Spectral gap of a quantum graph with seven vertices and 14 wires

The wires are BC, EF, FG of length 1; AB, DE of length 2; CD, CF, DG, EG of length 3; AF, AG, BG, CE, DF of length 4. The Hamiltonian is −d²/dx², with ψ continuous and outgoing slopes that add up to zero at each vertex, so λ₁ = 0. Bound the gap λ₂. Does deleting a wire raise it or lower it?

Bounds are rounded outwards (lower ones down, upper ones up). Percentages and ratios come from the printed bounds.

No single cut disconnects the graph, so rearrangement compares it with a ring of the same length 39: λ₂ ≥ 4π²/1521 ≥ 0.0259.

From above, take ψ linear on each wire, with A = 8, B = 4, C = 0, D = −5, E = −3, F = −1, G = 0.

wire | ℓ | ∫ψ′² | ∫ψ | ∫ψ²
AB | 2 | 8 | 12 | 224/3
AF | 4 | 81/4 | 14 | 76
AG | 4 | 16 | 16 | 256/3
BC | 1 | 16 | 2 | 16/3
BG | 4 | 4 | 8 | 64/3
CD | 3 | 25/3 | −15/2 | 25
CE | 4 | 9/4 | −6 | 12
CF | 3 | 1/3 | −3/2 | 1
DE | 2 | 2 | −8 | 98/3
DF | 4 | 4 | −12 | 124/3
DG | 3 | 25/3 | −15/2 | 25
EF | 1 | 4 | −2 | 13/3
EG | 3 | 3 | −9/2 | 9
FG | 1 | 1 | −1/2 | 1/3
all | 39 | 195/2 | 5/2 | 1240/3

With its mean removed, λ₂ ≤ (195/2)/(1240/3 − (5/2)²/39) = 1014/4297 ≤ 0.2360.

On all such functions, ∫ψ′² − 0.21∫ψ² has the diagonal (0.3, 1.26, 1.147, 0.5767, 1.383, 1.923, 1.117) and the off-diagonals −1.035 for ℓ = 1, −0.57 for ℓ = 2, −0.4383 for ℓ = 3 and −0.39 for ℓ = 4. Of its pivots 0.300, 0.177, −4.91, 0.616, 0.949, 2.54, 2.18, one is negative, so these functions' gap exceeds 0.21. The rest of a general ψ vanishes at the vertices, adds its energy without a cross term, and costs at least π²/16. By Cauchy–Schwarz, 1/λ₂ ≤ 1/0.21 + 16/π², so λ₂ ≥ 0.1566. Dividing the wires into equal elements, the same two arguments give:

length | nodes | lower | upper | width/upper | time
1 | 32 | 0.1941 | 0.1981 | 2.0% | 4 ms
1/2 | 71 | 0.19465 | 0.19563 | 0.50% | 6 ms
1/4 | 149 | 0.19478 | 0.19503 | 0.13% | 20 ms
1/8 | 305 | 0.194820 | 0.194881 | 0.031% | 90 ms

On a wire of length ℓ, a solution of energy k² is fixed by its end values, which allows an exact count. The number of levels below k² is Σ⌊kℓ/π⌋ plus the number of negative Gaussian pivots of the vertex matrix with diagonal Σ cot kℓ and off-diagonals −1/sin kℓ.

Here every kℓ is below π, so only the pivots count.

k | pivots, A to G | count
0.44139 | 0.427, −1.18, 7.07, 0.978, 0.716, 0.332, 0.094 | 1
0.4414 | 0.427, −1.18, 7.07, 0.978, 0.715, 0.321, −0.056 | 2

The count alone gives 0.1948251 ≤ λ₂ ≤ 0.1948340, and its lower bound is 7.5 times the first one.

Deleting a wire removes both a connection and some length. The same count is repeated for each wire.

deleted | trial ψ at its vertices | new λ₂ ≥ | new λ₂ ≤ | change of midpoint
AF | 8, −1 | 0.18318 | 0.18319 | −6.0%
AG | 8, 0 | 0.19750 | 0.19751 | +1.4%
CD | 0, −5 | 0.17951 | 0.17952 | −7.9%
DG | −5, 0 | 0.18011 | 0.18012 | −7.6%
AB | 8, 4 | 0.14229 | 0.14230 | −27%
BC | 4, 0 | 0.10676 | 0.10677 | −45%
BG | 4, 0 | 0.19620 | 0.19621 | +0.71%
DF | −5, −1 | 0.20515 | 0.20516 | +5.3%
CE | 0, −3 | 0.19630 | 0.19631 | +0.76%
EG | −3, 0 | 0.18884 | 0.18885 | −3.1%
DE | −5, −3 | 0.19843 | 0.19844 | +1.9%
EF | −3, −1 | 0.17207 | 0.17208 | −12%
CF | 0, −1 | 0.19536 | 0.19537 | +0.27%
FG | −1, 0 | 0.17848 | 0.17849 | −8.4%

Among these, the largest rise is 5.3%, for DF, and the largest fall is 45%, for BC.